Two-mode Rabi model: can a converged truncation be trusted?

A doublet (σz = ±1, σ₊ = σ₋† = |↑⟩⟨↓|) couples to untruncated oscillators a and b. In units of a's quantum,
H = a†a + b†b + 10σz + 1.1(ab + a†b†)(σ₊ + σ₋).
Among the states that H connects to |1,0,↓⟩ (one quantum in a, none in b), the lowest level seems to settle when a few are kept. Is that plateau the sector's ground energy?

Bounds are rounded outwards (lower ones down, upper ones up).

abσ₊ annihilates |1,0,↓⟩, and a†b†σ₊ and a†b†σ₋ alternately generate |1,0,↓⟩, |2,1,↑⟩, |3,2,↓⟩, |4,3,↑⟩, |5,4,↓⟩, …. In this chain d(n) = ⟨n|H|n⟩ and β(n) = ⟨n−1|H|n⟩², counting sites from 0.
|2j+1,2j,↓⟩: d(2j) = (2j+1) + 2j − 10 = 4j − 9, β(2j) = 1.21(2j+1)(2j).
|2j+2,2j+1,↑⟩: d(2j+1) = (2j+2) + (2j+1) + 10 = 4j + 13, β(2j+1) = 1.21(2j+2)(2j+1).
Thus d = −9, 13, −5, 17, −1, 21, 3, 25, … and β = 0, 2.42, 7.26, 14.52, 24.2, 36.3, 50.82, 67.76, ….

Cut after sites 1, 2, 3, 4, 6 and 8, the chain gives the upper bounds −9.1094554, −9.1188823, −9.1204950, −9.1207436, −9.1208053 and −9.1208085.

Further along, a flat wave of alternating sign has about this energy:
n | (d(n) + d(n+1))/2 | β(n+1) | β(n+2) | mean d minus both √β
2 | 6 | 14.52 | 24.2 | −2.73
4 | 10 | 36.3 | 50.82 | −3.15
10 | 22 | 159.72 | 188.76 | −4.38
20 | 42 | 559.02 | 612.26 | −6.39
40 | 82 | 2083.62 | 2185.26 | −10.4
100 | 202 | 12465.42 | 12712.26 | −22.4
200 | 402 | 49128.42 | 49617.26 | −42.4

Far out, d grows as 4j and √β as 2.2j. Put the amplitudes 1, −1, … on the 20 sites from n = 2j, which have 19 links between them. The energy is (Σd − 2Σ√β)/20:
j | Σd | Σ√β ≥ | energy ≤
5 | 800 | 428.31 | −2.8
25 | 2400 | 1264.4 | −6.4
50 | 4400 | 2309.42 | −10.9
100 | 8400 | 4399.43 | −19.9
500 | 40400 | 21119.44 | −91.9
Its leading term is (4 − 38·2.2/20)j ≈ −0.180j, which tends to −∞. So H has no lower bound in this sector, and −9.1208085 is not a ground-state energy.

Longer cuts give −9.1208087 after site 42, −12.45 after site 70 and −25 after site 140.